The saturation field of the spin-3/2 Heisenberg J₁–J₂ chain with biquadratic and bicubic exchange

Each site n ∈ ℤ has a spin Sₙ of length 3/2 (ħ = 1), and

H = H₀ − h Sᶻ_total, with H₀ = Σₙ [Sₙ·Sₙ₊₁ + 1.5 Sₙ·Sₙ₊₂ − 0.1 (Sₙ·Sₙ₊₁)² − 0.15 (Sₙ·Sₙ₊₂)² + 0.05 (Sₙ·Sₙ₊₁)³].

Bracket h_sat, the least h at which the polarized state is a ground state.

Bounds and percentage ranges are rounded outwards (lower ends down, upper ends up), but values after ≈ are rounded to the nearest. Excesses come from the printed numbers.

The polarized state has ⟨H₀⟩ = 9/4 + 1.5 × 9/4 − 0.1 × 81/16 − 0.15 × 81/16 + 0.05 × 729/64 = 6309/1280 per site. A magnon (one spin lowered by a step) of momentum k costs h + T(k), with T(k) = −2229/320 + (201/64) cos k + 3.825 cos 2k.

With u = cos k, h + T = h + 7.65u² + (201/64)u − 3453/320. This is h at k = 0 and h − 201/32 at k = π. Over all k, the largest root in h occurs at k ≈ 0.566π. Below it a magnon lowers the energy, so h_sat ≥ h₁ = 3869089/348160 ≈ 11.11296.

N magnons that change H₀ by E prove h_sat ≥ −E/N. A site named twice is lowered twice. On Bloch sums of the magnon pairs S₁S₁, S₁S₃, S₁S₄ and S₁S₆ with momentum 0, H₀ changes by [[−17.68125, 3.15√3, 0, 0], [3.15√3, −13.25625, 201/64, 0], [0, 201/64, −13.93125, 3.825], [0, 0, 3.825, −13.93125]], with lowest level at most −21.9068, so h_sat ≥ 10.9534, not yet above h₁. Each row below limits the span from the first magnon to the last, in sites, which cramps the larger N.

N | greatest span | states | momentum | mean span | h_sat ≥ | above h₁?
2 | 48 | 49 | 0 | 1.7 | 11.5248 | yes
3 | 24 | 325 | 0.57π | 6.3 | 11.4346 | yes
4 | 12 | 454 | 0 | 6.9 | 11.3861 | yes
5 | 8 | 478 | 0.59π | 5.7 | 11.0044 | no
6 | 6 | 392 | 0 | 4.8 | 10.4663 | no

The two magnons favour S₁S₁ (47%), S₁S₃ (24%) and S₁S₄ (8.2%), with the rest spread over other configurations.

From above, H is the sum of the translates of

K = (1/2) (S₁·S₂ + S₂·S₃) + (3/2) S₁·S₃ − (1/20) [(S₁·S₂)² + (S₂·S₃)²] − (3/20) (S₁·S₃)² + (1/40) [(S₁·S₂)³ + (S₂·S₃)³] − h[(1/3) (Sᶻ₁ + Sᶻ₂ + Sᶻ₃)],

whose polarized state lies below all its states with 1, 2, 3 and 4 magnons beyond h ≈ 13.830, 14.4315, 13.353 and 10.015 respectively (no larger number needs more than the highest of these), so h_sat ≤ 14.432. Longer runs of sites, and added terms that cancel between translates, give these upper bounds:

cluster | equal shares | best terms added | excess over 11.5248 | time
S₁S₂S₃ | 14.432 | 12.095 | 4.9% | 0.1 s
S₁…S₄ | 12.532 | 11.933 | 3.5% | 0.3 s

So 11.5248 ≤ h_sat ≤ 11.933, which exceeds h₁ by 3.7 to 7.4%. The lower bound comes from the row with N = 2 and greatest span 48, and the upper from the row S₁…S₄, by separate certificates that are not printed.

With coupling g on (Sₙ·Sₙ₊₁)³, and 2, 3 and 4 magnons kept within spans of only 32, 16 and 10 sites, which can understate or hide their binding:

g | h₁ | reached at | from 2 to 4 magnons | best upper bound on S₁…S₄
0.025 | 14984641/1392640 ≈ 10.7599 | k ≈ 0.560π | 11.0618 (N = 2) | 11.4452
0.075 | 15976009/1392640 ≈ 11.4717 | k ≈ 0.572π | 12.0093 (N = 2) | 12.4328
0.1 | 206045/17408 ≈ 11.8362 | k ≈ 0.578π | 12.5144 (N = 2) | 12.9459
0.15 | 4380649/348160 ≈ 12.5823 | k ≈ 0.591π | 13.8740 (N = 3) | 14.2580
0.2 | 290521/21760 ≈ 13.3511 | k ≈ 0.604π | 15.5351 (N = 3) | 15.7902